The anatomy of a DQG certificate for LiBH with B–H at 2.4 Å, (3e, 6o)

The model geometry is linear, with these bond lengths in Å: Li–B 2.07; B–H 1.22. From there B–H is set to 2.4 Å, the pieces moving rigidly. H is the Coulomb Hamiltonian of 3 electrons in the 6 natural orbitals of a ²B₂ CASSCF/STO-3G solution, with 3 inner orbitals (3 a₁) kept full. This finite model is defined by its integrals in double precision, and its lower bounds say nothing about the continuum.

Orbitals (C2v labels; main atomic weights):
1 (a₁): σ(B–H); H 1s 51%, B 2p 39%
2 (b₂): π(Li–B); B 2p 79%, Li 2p 21%
3 (a₁): σ*(B–H); H 1s 49%, B 2p 35%
4 (b₂): π*(Li–B); Li 2p 79%, B 2p 21%
5 (a₁): σ*(Li–B); Li 2s 72%, B 2p 19%
6 (b₁): B 2pπ

The determinant Φ with occupations |210000⟩ and unpaired spins up lies at −31.8755 hartree. E is H's lowest doublet eigenvalue, in millihartree (mEh) from there, and −E will be called the correlation energy. Which spin and symmetry blocks of the D, Q and G conditions carry the lower bound, and which squares hold its slack?

Energy bounds are rounded outwards (lower ones down, upper ones up). The gaps and percentages that follow come from the printed numbers, except the channels' shares in Φ and Ψ, which are rounded to add up to 100%.

⟨H⟩ is linear in the one- and two-electron density matrices (the moments), so its minimum under conditions that every state obeys is a lower bound, here certified in interval arithmetic. The minimizing moments are called the optimum. With annihilators a, occupations n = a†a and their total N, ⟨B†B⟩ ≥ 0 for any linear combination B of monomials aa (D), a†a† (Q) or a†a (G). For aaa (T1) or a†aa (T2), the three-electron terms cancel in ⟨B†B + BB†⟩ ≥ 0. T2′ is ⟨B†B + CC†⟩ ≥ 0, where C is of type a†aa and B adds single annihilators to it. The moments are averaged over the doublet (Φ's and Ψ's below, too), and obey the sum rules ⟨S²⟩ = 3/4 and ⟨X(N − 3)⟩ = 0 for X = 1 or a†a. So the 3 electrons form 3/2 singlet and 3/2 triplet pairs, and the 9 holes 12 and 24. The singlet operators are P(p,q) = (a_p↑a_q↓ + a_q↑a_p↓)/√2, P(p,p) = a_p↑a_p↓ and C(p,q) = (a†_p↑a_q↑ + a†_p↓a_q↓)/√2, and the triplets are represented by R(p,q) = a_p↑a_q↑ and M(p,q) = a†_p↑a_q↓. Each condition thus splits into a singlet and a triplet channel, which are matrices with a row for each operator.

Full CI (22 ²B₂ functions) gives a state Ψ with the leading weights |210000⟩ 0.699, |012000⟩ 0.205, |111000⟩ 0.083, |100110⟩ 0.0081, |001110⟩ 0.0032, |101100⟩ 0.0015 and occupations 1.491, 0.987, 0.497, 0.013, 0.012, 0.000. Ψ proves E ≤ −123.5572 and is numerically exact, so a lower bound's gap to that is its own slack. DQG gives E ≥ −127.88 in 0.04 s, a gap of 4.3228 mEh, or 3.5% of the correlation energy.

The multipliers found write H − L = Σ w B†B, with L the bound and w ≥ 0 in mEh, up to the sum rules and the spin average. So in Φ the squares add up to −L = 127.88 mEh. These are the largest, with the leading terms of each normalized B (all such details are uncertified).
block | terms of B that annihilate Φ | its other terms | w | ⟨B†B⟩ in Φ | product
G singlet A₁ | 0.66 C(1,3) + 0.32 C(6,6) + 0.24 C(4,4) + … | 0.37 C(3,1) + 0.30 C(2,2) − 0.16 C(1,1) + … | 662 | 0.14 | 92.7
G triplet A₁ | 0.67 M(1,3) − 0.45 M(3,3) + 0.27 M(1,1) + … | −0.34 M(3,1) − 0.09 M(2,2) + … | 102 | 0.12 | 12.2
D singlet B₂ | 0.70 P(2,3) + 0.58 P(3,4) + … | 0.42 P(1,2) | 68.3 | 0.087 | 5.94
Q singlet A₁ | 0.67 P†(1,3) − 0.65 P†(1,1) + … | −0.35 P†(3,3) + … | 29.1 | 0.12 | 3.49
That is 89% of the sum.

In Ψ they add up to the gap, and the bound would be exact if every B annihilated Ψ. These are the largest there.
block | terms of B that annihilate Φ | its other terms | w | ⟨B†B⟩ in Ψ | product
G triplet A₁ | 0.67 M(1,3) − 0.45 M(3,3) + 0.27 M(1,1) + … | −0.34 M(3,1) − 0.09 M(2,2) + … | 102 | 0.017 | 1.73
D singlet B₂ | 0.70 P(2,3) + 0.58 P(3,4) + … | 0.42 P(1,2) | 68.3 | 0.017 | 1.16
G singlet A₁ | 0.66 C(1,3) + 0.32 C(6,6) + 0.24 C(4,4) + … | 0.37 C(3,1) + 0.30 C(2,2) − 0.16 C(1,1) + … | 662 | 0.00097 | 0.642
G triplet A₁ | 0.67 M(2,4) + 0.46 M(3,3) + 0.40 M(1,3) + … | −0.22 M(3,1) − 0.06 M(2,2) | 11.8 | 0.015 | 0.177
That is 86% of the sum.

Each channel's share of those two sums, over all its squares before rounding, and the bound without it:
channel | rows | in Φ | in Ψ | E ≥ without it | factor on the gap
D singlet | 21 | 11% | 31% | −179.7 | ×13.0
D triplet | 15 | 1% | 3% | −134.54 | ×2.54
Q singlet | 21 | 3% | < 1% | −127.95 | ×1.02
Q triplet | 15 | < 1% | < 1% | −127.88 | ×1.00
G singlet | 36 | 75% | 21% | −156.5 | ×7.62
G triplet | 36 | 10% | 45% | −128.51 | ×1.15

Without the D singlet, the optimum violates D, for example on orbital 6 [B 2pπ]. For B = a₆↓a₆↑, B†B = n₆↑n₆↓ has the rounded mean 0.000 in Ψ, but −0.105 in that optimum.

Without the G singlet, the optimum violates G, for example on orbitals 1 [σ(B–H)], 2 [π(Li–B)], 3 [σ*(B–H)] and 4 [π*(Li–B)]. Take B₁ = a†₃↓a₁↓, B₂ = a†₁↑a₃↑ and B₃ = a†₂↑a₄↑.
rounded mean of | Ψ | optimum
B₁†B₁ = n₁↓(1−n₃↓) = n₁↓ − n₁↓n₃↓ | 0.718 | 0.750
B₂†B₂ = (1−n₁↑)n₃↑ = n₃↑ − n₁↑n₃↑ | 0.221 | 0.222
B₃†B₃ = (1−n₂↑)n₄↑ = n₄↑ − n₂↑n₄↑ | 0.006 | 0.070
B₁†B₂ = a†₁↓a₃↓a†₁↑a₃↑ = a†₁↑a†₁↓a₃↓a₃↑ | −0.378 | −0.405
B₁†B₃ = a†₁↓a₃↓a†₂↑a₄↑ = a†₁↓a†₂↑a₄↑a₃↓ | −0.012 | −0.139
B₂†B₃ = a†₃↑a₁↑a†₂↑a₄↑ = −a†₂↑a†₃↑a₄↑a₁↑ | 0.007 | −0.021
For B = B₁ + 2B₂ + 2B₃, the last column gives ⟨B†B⟩ = 0.750 + 4×0.222 + 4×0.070 − 4×0.405 − 4×0.139 − 8×0.021 = −0.426, against 0.122 in Ψ.

Without the D triplet, the optimum violates D, for example on orbitals 2 [π(Li–B)] and 4 [π*(Li–B)]. For B = a₄↑a₂↑, B†B = n₂↑n₄↑ has the rounded mean 0.000 in Ψ, but −0.015 in that optimum.

Without the G triplet, the optimum violates G, for example on orbitals 2 [π(Li–B)], 3 [σ*(B–H)] and 4 [π*(Li–B)]. Take B₁ = a†₂↑a₄↓ and B₂ = a†₃↑a₃↓.
rounded mean of | Ψ | optimum
B₁†B₁ = (1−n₂↑)n₄↓ = n₄↓ − n₂↑n₄↓ | 0.006 | 0.007
B₂†B₂ = (1−n₃↑)n₃↓ = n₃↓ − n₃↑n₃↓ | 0.044 | 0.002
B₁†B₂ = a†₄↓a₂↑a†₃↑a₃↓ = −a†₃↑a†₄↓a₃↓a₂↑ | −0.005 | −0.017
In the last column the cross term's size exceeds the Cauchy–Schwarz limit √(0.007×0.002) = 0.004. For B = B₁ + B₂, ⟨B†B⟩ = 0.007 + 0.002 − 2×0.017 = −0.025, against 0.040 in Ψ.

Dropping a single symmetry block of G gives these lower bounds, and factors on the gap.
symmetry | rows | singlet | triplet
A₁ | 14 | −156.1 (×7.53) | −128.50 (×1.14)
A₂ | 4 | −127.88 (×1.00) | −127.88 (×1.00)
B₁ | 6 | −127.88 (×1.00) | −127.89 (×1.00)
B₂ | 12 | −127.99 (×1.03) | −127.88 (×1.00)

Adding three-index channels to DQG, one at a time:
added | rows | E ≥ | gap closed | seconds
T1 doublet | 70 | −125.209 | 62% | 0.05
T1 quartet | 20 | −127.88 | 0% | 0.04
T2′ doublet | 222 | −123.6787 | 97% | 0.2
T2′ quartet | 90 | −125.417 | 57% | 0.06
all four | 402 | −123.6309 | 98% | 0.2